A lower bound worked in full for H₂SiF⁻, (4e, 4o)

The model geometry is Cs, with these bond lengths in Å: Si–F 1.71; each Si–H 1.57. Angles: H1–Si–H2 90°, H1–Si–F 99°. H is the Coulomb Hamiltonian of 4 electrons in the 4 natural orbitals of a ¹A′ CASSCF/cc-pVDZ solution, with 11 inner orbitals (9 a′, 2 a″) kept full.

Orbitals (Cs labels; main atomic weights):
1 (a′): σ(Si–H); H 1s 55%, Si 3p 37%
2 (a″): σ(Si–H); H 1s 64%, Si 3p 34%
3 (a′): σ*(Si–H); H 1s 40%, Si 3p 32%
4 (a″): σ*(Si–H); Si 3p 54%, H 1s 35%, non-valence 10%

With E_pq = Σ_σ a†_pσ a_qσ, and leaving out the constant energy of the nuclei and inner orbitals, H = Σ h_pq E_pq + ½ Σ (pq|rs)(E_pq E_rs − δ_qr E_ps). The integrals below, rounded to whole millihartrees (mEh), define this finite model, whose lower bounds say nothing about the continuum. Those not related to them by permutation symmetry are zero.
h₁₁ = −1360, h₂₂ = −1268, h₃₃ = −715, h₄₄ = −652, h₁₃ = 13, h₂₄ = 88
(11|11) = 422, (22|22) = 404, (33|33) = 464, (44|44) = 404, (11|22) = 400, (11|33) = 429, (11|44) = 381, (22|33) = 412, (22|44) = 389, (33|44) = 409
(12|12) = 136, (13|13) = 78, (14|14) = 53, (23|23) = 74, (24|24) = 78, (34|34) = 123
(11|13) = −16, (11|24) = −52, (12|14) = −62, (12|23) = −77, (12|34) = 120, (13|22) = −37, (13|24) = 62, (13|33) = −25, (13|44) = −33, (14|23) = 61, (14|34) = −66, (22|24) = −47, (23|34) = −81, (24|33) = −61, (24|44) = −33

Enclose its lowest singlet energy E by a trial state and a certificate short enough to check.

Energy bounds are rounded outwards (lower ones down, upper ones up), and floors on eigenvalues and the certificate's constant are rounded down. Gaps come from the printed energies.

The determinant Φ with occupations |2200⟩ has E₀ = 2h₁₁ + 2h₂₂ + (11|11) + (22|22) + 4(11|22) − 2(12|12) = −3102. These orthogonal functions have its spin:
E₄₂²Φ/2, with coupling to Φ (24|24) = 78, lies −2h₂₂ + 2h₄₄ − (22|22) + (44|44) − 4(11|22) + 4(11|44) + 2(12|12) − 2(14|14) = 1322 above it
E₃₁²Φ/2, with coupling to Φ (13|13) = 78, lies −2h₁₁ + 2h₃₃ − (11|11) + (33|33) − 4(11|22) + 4(22|33) + 2(12|12) − 2(23|23) = 1504 above it
E₃₂E₄₁Φ, with squared norm 4 and coupling to Φ −2(13|24) + 4(14|23) = 120
E₃₂²Φ/2, with coupling to Φ (23|23) = 74
E₄₁²Φ/2, with coupling to Φ (14|14) = 53
On Φ and these, H − E₀ has the lower triangle [0; 78, 1322; 78, 0, 1504; 120, −364, −364, 5786; 74, 123, 136, 4, 1398; 53, 136, 123, 4, 0, 1470]. The coefficients 1, −0.06, −0.05, −0.03, −0.04, −0.03 give E ≤ −3102 − 16.5662/1.0122 ≤ −3118.36. Full CI, which is numerically exact, gives E ≤ −3129.012, so the correlation energy E₀ − E is 27.012 mEh.

On 4 electrons, H is a sum over pairs of K = (h + h′)/3 + v, where h and h′ act on the pair's two electrons and v is their repulsion. A singlet has on average 3 singlet and 3 triplet pairs. Each costs at least K's lowest eigenvalue for its spin (the D condition). The normalized pair 11 has 2×(−1360)/3 + 422 = −484.7, and 12 has (−1360 − 1268)/3 + 400 ± 136. Here are K's blocks, as rounded lower triangles, each with a floor on its eigenvalues that was proved by exact elimination.
Singlet 11, 13, 22, 24, 33, 44: [−484.7; −16.5, −184.7; 136.0, −108.9, −441.3; −87.7, 181.0, −25.0, −173.0; 78.0, −29.2, 74.0, −114.6, −12.7; 53.0, −93.3, 78.0, −5.2, 123.0, −30.7] ≥ −623.5
Singlet 12, 14, 23, 34: [−340.0; −84.7, −236.7; −109.7, 182.0, −175.0; 123.0, −94.7, −112.7, 76.3] ≥ −404.2
Triplet 12, 14, 23, 34: [−612.0; 39.3, −342.7; −44.3, 58.0, −323.0; 1.0, 37.3, −49.3, −169.7] ≥ −627.3
Triplet 13, 24: [−340.7; 59.0, −329.0] ≥ −394.2
So E ≥ −3×623.5 − 3×627.3 = −3752.4, a gap of 2308% of the correlation energy.

Holes give the Q condition. The full shell has the Fock elements F₁₁ = −1360 + 422 + 2×400 − 136 + 2×429 − 78 + 2×381 − 53 = 1215, F₂₂ = −1268 + 404 + 2×400 − 136 + 2×412 − 74 + 2×389 − 78 = 1250, F₃₃ = −715 + 464 + 2×429 − 78 + 2×412 − 74 + 2×409 − 123 = 1974, F₄₄ = −652 + 404 + 2×381 − 53 + 2×389 − 78 + 2×409 − 123 = 1856, F₁₃ = −25 and F₂₄ = −75, and the energy tr(h + F) = 2300. Its 4 holes have −F for h and the same repulsion, and form 3 singlet and 3 triplet pairs.
Singlet 11, 13, 22, 24, 33, 44: [−388.0; −10.8, −556.0; 136.0, −108.9, −429.3; −87.7, 181.0, −31.1, −568.3; 78.0, −23.6, 74.0, −114.6, −852.0; 53.0, −93.3, 78.0, −11.3, 123.0, −833.3] ≥ −997.2
Singlet 12, 14, 23, 34: [−285.7; −89.0, −589.7; −105.7, 182.0, −588.7; 123.0, −90.7, −117.0, −744.7] ≥ −815.1
Triplet 12, 14, 23, 34: [−557.7; 35.0, −695.7; −48.3, 58.0, −736.7; 1.0, 41.3, −45.0, −990.7] ≥ −1007.4
Triplet 13, 24: [−712.0; 59.0, −724.3] ≥ −777.5
So E ≥ 2300 − 3×997.2 − 3×1007.4 = −3713.8, a gap of 2165%.

Subtracting squares first does better. Let γ_pq = ⟨E_pq⟩ and Γ_pq,rs = Σ_στ ⟨a†_pσ a†_qτ a_sτ a_rσ⟩ = Γ_qp,sr = Γ_rs,pq in a real state, so that ⟨H⟩ = Σ h_pq γ_pq + ½ Σ (pr|qs) Γ_pq,rs. ‖B‖² is ⟨B†B⟩ summed over any spin components, P†_pq = a†_p↑a†_q↓ + a†_q↑a†_p↓ (one term if p = q), and σ_pq = a†_p σ a_q with Pauli's matrices.
s₁ = ‖P†₁₂ − 0.74P†₂₃ − 0.72P†₁₄ + 0.1P†₃₄‖² = 4.152 − 1.5184γ₁₁ − 1.5476γ₂₂ − 0.5576γ₃₃ − 0.5284γ₄₄ + 1.624γ₁₃ + 1.588γ₂₄ + Γ₁₂,₁₂ + Γ₁₂,₂₁ + 0.5184Γ₁₄,₁₄ + 0.5184Γ₁₄,₄₁ + 0.5476Γ₂₃,₂₃ + 0.5476Γ₂₃,₃₂ + 0.01Γ₃₄,₃₄ + 0.01Γ₃₄,₄₃ − 1.44Γ₁₂,₁₄ − 1.48Γ₁₂,₂₃ − 1.48Γ₁₂,₃₂ + 0.2Γ₁₂,₃₄ − 1.44Γ₁₂,₄₁ + 0.2Γ₁₂,₄₃ + 1.0656Γ₁₄,₂₃ + 1.0656Γ₁₄,₃₂ − 0.144Γ₁₄,₃₄ − 0.144Γ₁₄,₄₃ − 0.148Γ₂₃,₃₄ − 0.148Γ₂₃,₄₃
s₂ = ‖P†₂₂ + 0.93P†₁₁ + 0.13P†₃₃ + 0.1P†₄₄‖² = 1.8918 − 0.8649γ₁₁ − γ₂₂ − 0.0169γ₃₃ − 0.01γ₄₄ + 0.43245Γ₁₁,₁₁ + 0.5Γ₂₂,₂₂ + 0.00845Γ₃₃,₃₃ + 0.005Γ₄₄,₄₄ + 0.93Γ₁₁,₂₂ + 0.1209Γ₁₁,₃₃ + 0.093Γ₁₁,₄₄ + 0.13Γ₂₂,₃₃ + 0.1Γ₂₂,₄₄ + 0.013Γ₃₃,₄₄
s₃ = ‖P†₁₂ + 0.9P†₁₄ + 0.48P†₂₃ + 0.09P†₃₄‖² = 4.097 − 1.81γ₁₁ − 1.2304γ₂₂ − 0.2385γ₃₃ − 0.8181γ₄₄ − 1.122γ₁₃ − 1.8864γ₂₄ + Γ₁₂,₁₂ + Γ₁₂,₂₁ + 0.81Γ₁₄,₁₄ + 0.81Γ₁₄,₄₁ + 0.2304Γ₂₃,₂₃ + 0.2304Γ₂₃,₃₂ + 0.0081Γ₃₄,₃₄ + 0.0081Γ₃₄,₄₃ + 1.8Γ₁₂,₁₄ + 0.96Γ₁₂,₂₃ + 0.96Γ₁₂,₃₂ + 0.18Γ₁₂,₃₄ + 1.8Γ₁₂,₄₁ + 0.18Γ₁₂,₄₃ + 0.864Γ₁₄,₂₃ + 0.864Γ₁₄,₃₂ + 0.162Γ₁₄,₃₄ + 0.162Γ₁₄,₄₃ + 0.0864Γ₂₃,₃₄ + 0.0864Γ₂₃,₄₃
s₄ = ‖P†₁₃ + 0.73P†₂₄ − 0.59P†₂₂ − 0.05P†₄₄‖² = 3.4164 − γ₁₁ − 0.881γ₂₂ − γ₃₃ − 0.5354γ₄₄ + 0.9344γ₂₄ + Γ₁₃,₁₃ + Γ₁₃,₃₁ + 0.17405Γ₂₂,₂₂ + 0.5329Γ₂₄,₂₄ + 0.5329Γ₂₄,₄₂ + 0.00125Γ₄₄,₄₄ − 1.18Γ₁₃,₂₂ + 1.46Γ₁₃,₂₄ + 1.46Γ₁₃,₄₂ − 0.1Γ₁₃,₄₄ − 0.8614Γ₂₂,₂₄ + 0.0295Γ₂₂,₄₄ − 0.073Γ₂₄,₄₄
s₅ = ‖P†₂₄ + 0.9P†₁₃ − 0.71P†₁₁ − 0.07P†₃₃‖² = 4.129 − 1.3141γ₁₁ − γ₂₂ − 0.8149γ₃₃ − γ₄₄ + 1.404γ₁₃ + 0.25205Γ₁₁,₁₁ + 0.81Γ₁₃,₁₃ + 0.81Γ₁₃,₃₁ + Γ₂₄,₂₄ + Γ₂₄,₄₂ + 0.00245Γ₃₃,₃₃ − 1.278Γ₁₁,₁₃ − 1.42Γ₁₁,₂₄ + 0.0497Γ₁₁,₃₃ + 1.8Γ₁₃,₂₄ − 0.126Γ₁₃,₃₃ + 1.8Γ₁₃,₄₂ − 0.14Γ₂₄,₃₃
s₆ = ‖σ₁₃ + 0.97σ₂₄ − 0.12σ₃₁ − 0.11σ₄₂‖² = 0.0432γ₁₁ + 0.0363γ₂₂ + 3γ₃₃ + 2.8227γ₄₄ − 2.0288Γ₁₃,₁₃ − 1.0144Γ₁₃,₃₁ − 1.906Γ₂₄,₂₄ − 0.953Γ₂₄,₄₂ + 0.72Γ₁₁,₃₃ + 0.4528Γ₁₂,₃₄ + 0.9056Γ₁₂,₄₃ − 3.9328Γ₁₄,₂₃ − 1.9664Γ₁₄,₃₂ + 0.6402Γ₂₂,₄₄
s₇ = ‖σ₂₃ + 0.91σ₁₄ − 0.1σ₃₂ − 0.08σ₄₁‖² = 0.0192γ₁₁ + 0.03γ₂₂ + 3γ₃₃ + 2.4843γ₄₄ − 1.669Γ₁₄,₁₄ − 0.8345Γ₁₄,₄₁ − 2.02Γ₂₃,₂₃ − 1.01Γ₂₃,₃₂ + 0.4368Γ₁₁,₄₄ + 0.684Γ₁₂,₃₄ + 0.342Γ₁₂,₄₃ − 3.672Γ₁₃,₂₄ − 1.836Γ₁₃,₄₂ + 0.6Γ₂₂,₃₃
s₈ = ‖E₂₄ + 0.08E₄₂ + 0.07E₃₁‖² = 0.0049γ₁₁ + 0.0064γ₂₂ + γ₄₄ + 0.0049Γ₁₃,₃₁ + 1.0064Γ₂₄,₄₂ + 0.14Γ₁₂,₃₄ + 0.0112Γ₁₄,₃₂ + 0.16Γ₂₂,₄₄
s₉ = ‖P†₂₃ − 0.76P†₁₄ + 0.2P†₁₂ + 0.02P†₃₄‖² = 3.236 − 0.6176γ₁₁ − 1.04γ₂₂ − 1.0004γ₃₃ − 0.578γ₄₄ − 0.3696γ₁₃ + 0.264γ₂₄ + 0.04Γ₁₂,₁₂ + 0.04Γ₁₂,₂₁ + 0.5776Γ₁₄,₁₄ + 0.5776Γ₁₄,₄₁ + Γ₂₃,₂₃ + Γ₂₃,₃₂ + 0.0004Γ₃₄,₃₄ + 0.0004Γ₃₄,₄₃ − 0.304Γ₁₂,₁₄ + 0.4Γ₁₂,₂₃ + 0.4Γ₁₂,₃₂ + 0.008Γ₁₂,₃₄ − 0.304Γ₁₂,₄₁ + 0.008Γ₁₂,₄₃ − 1.52Γ₁₄,₂₃ − 1.52Γ₁₄,₃₂ − 0.0304Γ₁₄,₃₄ − 0.0304Γ₁₄,₄₃ + 0.04Γ₂₃,₃₄ + 0.04Γ₂₃,₄₃

In ⟨H⟩ − 117.5s₁ − 144s₂ − 31s₃ − 117s₄ − 77s₅ − 54.2s₆ − 60.2s₇ − 35.7s₈ − 4s₉, these coefficients change:
constant: −4.152×117.5 − 1.8918×144 − 4.097×31 − 3.4164×117 − 4.129×77 − 3.236×4 ≥ −1617.89
γ₁₁: −1360 + 1.5184×117.5 + 0.8649×144 + 1.81×31 + 117 + 1.3141×77 − 0.0432×54.2 − 0.0192×60.2 − 0.0049×35.7 + 0.6176×4 ≈ −783.95
γ₂₂: −1268 + 1.5476×117.5 + 144 + 1.2304×31 + 0.881×117 + 77 − 0.0363×54.2 − 0.03×60.2 − 0.0064×35.7 + 1.04×4 ≈ −723.78
γ₃₃: −715 + 0.5576×117.5 + 0.0169×144 + 0.2385×31 + 117 + 0.8149×77 − 3×54.2 − 3×60.2 + 1.0004×4 ≈ −799.11
γ₄₄: −652 + 0.5284×117.5 + 0.01×144 + 0.8181×31 + 0.5354×117 + 77 − 2.8227×54.2 − 2.4843×60.2 − 35.7 + 0.578×4 ≈ −759.4
γ₁₃: 26 − 1.624×117.5 + 1.122×31 − 1.404×77 + 0.3696×4 ≈ −236.67
γ₂₄: 176 − 1.588×117.5 + 1.8864×31 − 0.9344×117 − 0.264×4 ≈ −62.49
Γ₁₁,₁₁: 211 − 0.43245×144 − 0.25205×77 ≈ 129.32
Γ₁₂,₁₂: 400 − 117.5 − 31 − 0.04×4 = 251.34
Γ₁₂,₂₁: 136 − 117.5 − 31 − 0.04×4 = −12.66
Γ₁₃,₁₃: 429 − 117 − 0.81×77 + 2.0288×54.2 ≈ 359.59
Γ₁₃,₃₁: 78 − 117 − 0.81×77 + 1.0144×54.2 − 0.0049×35.7 ≈ −46.56
Γ₁₄,₁₄: 381 − 0.5184×117.5 − 0.81×31 + 1.669×60.2 − 0.5776×4 ≈ 393.14
Γ₁₄,₄₁: 53 − 0.5184×117.5 − 0.81×31 + 0.8345×60.2 − 0.5776×4 ≈ 14.9
Γ₂₂,₂₂: 202 − 0.5×144 − 0.17405×117 ≈ 109.64
Γ₂₃,₂₃: 412 − 0.5476×117.5 − 0.2304×31 + 2.02×60.2 − 4 ≈ 458.12
Γ₂₃,₃₂: 74 − 0.5476×117.5 − 0.2304×31 + 1.01×60.2 − 4 ≈ 59.32
Γ₂₄,₂₄: 389 − 0.5329×117 − 77 + 1.906×54.2 ≈ 352.96
Γ₂₄,₄₂: 78 − 0.5329×117 − 77 + 0.953×54.2 − 1.0064×35.7 ≈ −45.63
Γ₃₃,₃₃: 232 − 0.00845×144 − 0.00245×77 ≈ 230.59
Γ₃₄,₃₄: 409 − 0.01×117.5 − 0.0081×31 − 0.0004×4 ≈ 407.57
Γ₃₄,₄₃: 123 − 0.01×117.5 − 0.0081×31 − 0.0004×4 ≈ 121.57
Γ₄₄,₄₄: 202 − 0.005×144 − 0.00125×117 ≈ 201.13
Γ₁₁,₁₃: −32 + 1.278×77 ≈ 66.41
Γ₁₁,₂₂: 136 − 0.93×144 = 2.08
Γ₁₁,₂₄: −124 + 1.42×77 = −14.66
Γ₁₁,₃₃: 78 − 0.1209×144 − 0.0497×77 − 0.72×54.2 ≈ 17.74
Γ₁₁,₄₄: 53 − 0.093×144 − 0.4368×60.2 ≈ 13.31
Γ₁₂,₁₄: −104 + 1.44×117.5 − 1.8×31 + 0.304×4 ≈ 10.62
Γ₁₂,₂₃: −154 + 1.48×117.5 − 0.96×31 − 0.4×4 = −11.46
Γ₁₂,₃₂: −74 + 1.48×117.5 − 0.96×31 − 0.4×4 = 68.54
Γ₁₂,₃₄: 124 − 0.2×117.5 − 0.18×31 − 0.4528×54.2 − 0.684×60.2 − 0.14×35.7 − 0.008×4 ≈ 24.17
Γ₁₂,₄₁: −124 + 1.44×117.5 − 1.8×31 + 0.304×4 ≈ −9.38
Γ₁₂,₄₃: 122 − 0.2×117.5 − 0.18×31 − 0.9056×54.2 − 0.342×60.2 − 0.008×4 ≈ 23.22
Γ₁₃,₂₂: −154 + 1.18×117 = −15.94
Γ₁₃,₂₄: 240 − 1.46×117 − 1.8×77 + 3.672×60.2 ≈ 151.63
Γ₁₃,₃₃: −50 + 0.126×77 ≈ −40.3
Γ₁₃,₄₂: 122 − 1.46×117 − 1.8×77 + 1.836×60.2 ≈ −76.89
Γ₁₃,₄₄: −132 + 0.1×117 = −120.3
Γ₁₄,₂₃: 240 − 1.0656×117.5 − 0.864×31 + 3.9328×54.2 + 1.52×4 ≈ 307.25
Γ₁₄,₃₂: 124 − 1.0656×117.5 − 0.864×31 + 1.9664×54.2 − 0.0112×35.7 + 1.52×4 ≈ 84.27
Γ₁₄,₃₄: −66 + 0.144×117.5 − 0.162×31 + 0.0304×4 ≈ −53.98
Γ₁₄,₄₃: −132 + 0.144×117.5 − 0.162×31 + 0.0304×4 ≈ −119.98
Γ₂₂,₂₄: −94 + 0.8614×117 ≈ 6.78
Γ₂₂,₃₃: 74 − 0.13×144 − 0.6×60.2 = 19.16
Γ₂₂,₄₄: 78 − 0.1×144 − 0.0295×117 − 0.6402×54.2 − 0.16×35.7 ≈ 19.74
Γ₂₃,₃₄: −162 + 0.148×117.5 − 0.0864×31 − 0.04×4 ≈ −147.45
Γ₂₃,₄₃: −122 + 0.148×117.5 − 0.0864×31 − 0.04×4 ≈ −107.45
Γ₂₄,₃₃: −162 + 0.14×77 = −151.22
Γ₂₄,₄₄: −66 + 0.073×117 ≈ −57.46
Γ₃₃,₄₄: 123 − 0.013×144 ≈ 121.13
Sharing each, unrounded, among its equal moments gives new integrals, and a new K.
Singlet 11, 13, 22, 24, 33, 44: [−263.99; −8.83, −214.66; 2.08, −11.27, −263.25; −10.37, 37.37, −9.93, −187.06; 17.74, −84.28, 19.16, −106.93, −71.55; 13.31, −85.06, 19.74, −55.36, 121.13, −104.00] ≥ −265.96
Singlet 12, 14, 23, 34: [−263.90; −9.80, −106.40; −10.90, 195.76, 9.81; 23.69, −126.43, −137.86, 9.64] ≥ −265.96
Triplet 12, 14, 23, 34: [−238.58; −0.42, −136.21; −0.56, 111.49, −108.83; 0.48, −6.44, −9.58, −233.50] ≥ −238.63
Triplet 13, 24: [−121.53; 114.26, −95.81] ≥ −223.66
So E ≥ −1617.89 − 3×265.96 − 3×238.63 = −3131.66, a gap of 9.8%, and with the short trial state −3131.66 ≤ E ≤ −3118.36.

What each square buys, with the weights optimized afresh each time:
square | E ≥ with those up to it | E ≥ with all but it
s₁ | −3440 | −3414
s₂ | −3256.7 | −3394
s₃ | −3226.8 | −3197.4
s₄ | −3198.1 | −3196.8
s₅ | −3166.9 | −3173.7
s₆ | −3152.0 | −3158.3
s₇ | −3133.8 | −3152.0
s₈ | −3132.5 | −3133.0
s₉ | −3131.2 | −3132.5

A semidefinite program over all squares of aa, a†a† and a†a (DQG) certifies −3129.437 (a gap of 1.6%, in 0.03 s). Adding T1 and T2′, the sums of two squares of cubic operators whose three-electron terms cancel, gives −3129.013 (exact but for rounding).